Completing the square for a quartic single well

(a) A particle on the line has H = −d²/dx² + V with V = x⁴/2 + 2x³ (ħ²/2m = 1). E₀ is its lowest energy. Bound E₀ from below by factorizing H, and from above by a trial state.
(b) As in (a), with V = x⁴ + 2x³.
(c) As in (a), with V = 2x⁴ + 2x³.

Bounds are rounded outwards (lower ones down, upper ones up). Gaps, and the percentages by which bounds miss, come from the rounded numbers as printed.

(a) For real W(x), integrating ‖ψ′ + Wψ‖² by parts gives H = A†A + U, with A = d/dx + W and U = V + W′ − W². As A†A ≥ 0, E₀ ≥ inf U, and a number lies under U if the difference can be written with no negative term.

With W = ax², U = (1/2 − a²)x⁴ + 2x³ + 2ax, and inf U is largest near a = −0.0369. For W = −x²/10,
  W′ = −x/5 and W² = x⁴/100
  U = 49x⁴/100 + 2x³ − x/5
  U + 14 = 49x⁴/100 + 2x³ − x/5 + 14 = (x + 3)²[(49/100)(x − 47/49)² + 7929/71050] + (484/725)(x + 161/44)² ≥ 0
so E₀ ≥ −14.

With W = bx² + a, U = (1/2 − b²)x⁴ + 2x³ − 2abx² + 2bx − a², and inf U is largest near a = 3.34 and b = −0.396. For W = 33/10 − 2x²/5,
  W′ = −4x/5 and W² = 4x⁴/25 − 66x²/25 + 1089/100
  U = 17x⁴/50 + 2x³ + 66x²/25 − 4x/5 − 1089/100
  U + 45/4 = 17x⁴/50 + 2x³ + 66x²/25 − 4x/5 + 9/25 = (17/50)(x² + 50x/17 − 1/2)² + (2/55)(x + 11/4)² + 23x²/9350 ≥ 0
so E₀ ≥ −45/4 = −11.25.

Upper bound. The mean energy of any trial state is at least E₀. Take ψ = φ = e^(−3(x + 23/8)²/2), so that ψ′/φ = −3x − 69/8. Averaging over the normalized φ², x is Gaussian with mean −23/8 and variance 1/6, so ⟨x⟩ = −23/8, ⟨x²⟩ = 1619/192, ⟨x³⟩ = −12903/512 and ⟨x⁴⟩ = 942115/12288. Then
  kinetic = ⟨9x² + 207x/4 + 4761/64⟩ = 4857/64 − 4761/32 + 4761/64 = 3/2
  potential = ⟨x⁴/2 + 2x³⟩ = 942115/24576 − 12903/256 = −296573/24576
and E₀ ≤ 3/2 − 296573/24576 < −10.567.

So −11.250 ≤ E₀ ≤ −10.567, a gap of 24% of the zero-point energy (2.90). Numerically (uncertified) E₀ ≈ −10.6003. On the same scale the lower bounds −14.000 and −11.250 miss it by 117% and 22%, and the upper by 1.1%. In the numerical state, and for the last W, ⟨A†A⟩ makes up 8% of E₀ + 45/4 and ⟨U + 45/4⟩ the other 92%.

(b) With W = ax², U = (1 − a²)x⁴ + 2x³ + 2ax, and inf U is largest near a = −0.266. For W = −x²/4,
  W′ = −x/2 and W² = x⁴/16
  U = 15x⁴/16 + 2x³ − x/2
  U + 11/8 = 15x⁴/16 + 2x³ − x/2 + 11/8 = (15/16)(x² + 16x/15 − 7/10)² + (59/240)(x + 108/59)² + 347/3776 ≥ 0
so E₀ ≥ −11/8 > −1.38.

With W = bx² + a, U = (1 − b²)x⁴ + 2x³ − 2abx² + 2bx − a², and inf U is largest near a = 0.590 and b = −0.462. For W = 3/5 − 2x²/5,
  W′ = −4x/5 and W² = 4x⁴/25 − 12x²/25 + 9/25
  U = 21x⁴/25 + 2x³ + 12x²/25 − 4x/5 − 9/25
  U + 51/80 = 21x⁴/25 + 2x³ + 12x²/25 − 4x/5 + 111/400 = (x + 3/2)²[(21/25)(x − 13/42)² + 3/70] + 2x²/75 ≥ 0
so E₀ ≥ −51/80 > −0.64.

Upper bound. Take ψ = φ = e^(−3(x + 1)²/4), so that ψ′/φ = −3x/2 − 3/2. Averaging over the normalized φ², x is Gaussian with mean −1 and variance 1/3, so ⟨x⟩ = −1, ⟨x²⟩ = 4/3, ⟨x³⟩ = −2 and ⟨x⁴⟩ = 10/3. Then
  kinetic = ⟨9x²/4 + 9x/2 + 9/4⟩ = 3 − 9/2 + 9/4 = 3/4
  potential = ⟨x⁴ + 2x³⟩ = 10/3 − 4 = −2/3
and E₀ ≤ 3/4 − 2/3 = 1/12 < 0.09.

So −0.64 ≤ E₀ ≤ 0.09, a gap of 44% of the zero-point energy (1.66). Numerically (uncertified) E₀ ≈ −0.026. On the same scale the lower bounds −1.38 and −0.64 miss it by 82% and 37%, and the upper by 7.0%. In the numerical state, and for the last W, ⟨A†A⟩ makes up 23% of E₀ + 51/80 and ⟨U + 51/80⟩ the other 77%.

(c) With W = ax, U = 2x⁴ + 2x³ − a²x² + a, and inf U is largest near a = 0.656. For W = x/2,
  W′ = 1/2 and W² = x²/4
  U = 2x⁴ + 2x³ − x²/4 + 1/2
  U − 1/8 = 2x⁴ + 2x³ − x²/4 + 3/8 = 2(x² + x/2 − 1/4)² + (1/4)(x + 1)² ≥ 0
so E₀ ≥ 1/8 = 0.125.

With W = bx + a, U = 2x⁴ + 2x³ − b²x² − 2abx + b − a², and inf U is largest near a = 0.385 and b = 1.08. For W = x + 1/3,
  W′ = 1 and W² = x² + 2x/3 + 1/9
  U = 2x⁴ + 2x³ − x² − 2x/3 + 8/9
  U − 1/2 = 2x⁴ + 2x³ − x² − 2x/3 + 7/18 = 2(x² + x/2 − 2/5)² + (1/10)(x + 2/3)² + 11/450 ≥ 0
so E₀ ≥ 1/2 = 0.5.

Upper bound. Take ψ = φ = e^(−5(x + 1/3)²/6), so that ψ′/φ = −5x/3 − 5/9. Averaging over the normalized φ², x is Gaussian with mean −1/3 and variance 3/10, so ⟨x⟩ = −1/3, ⟨x²⟩ = 37/90, ⟨x³⟩ = −91/270 and ⟨x⁴⟩ = 3907/8100. Then
  kinetic = ⟨25x²/9 + 50x/27 + 25/81⟩ = 185/162 − 50/81 + 25/81 = 5/6
  potential = ⟨2x⁴ + 2x³⟩ = 3907/4050 − 91/135 = 1177/4050
and E₀ ≤ 5/6 + 1177/4050 = 2276/2025 < 1.124.

So 0.500 ≤ E₀ ≤ 1.124, a gap of 48% of the zero-point energy (1.29). Numerically (uncertified) E₀ ≈ 1.0803. On the same scale the lower bounds 0.125 and 0.500 miss it by 74% and 45%, and the upper by 3.4%. In the numerical state, and for the last W, ⟨A†A⟩ makes up 24% of E₀ − 1/2 and ⟨U − 1/2⟩ the other 76%.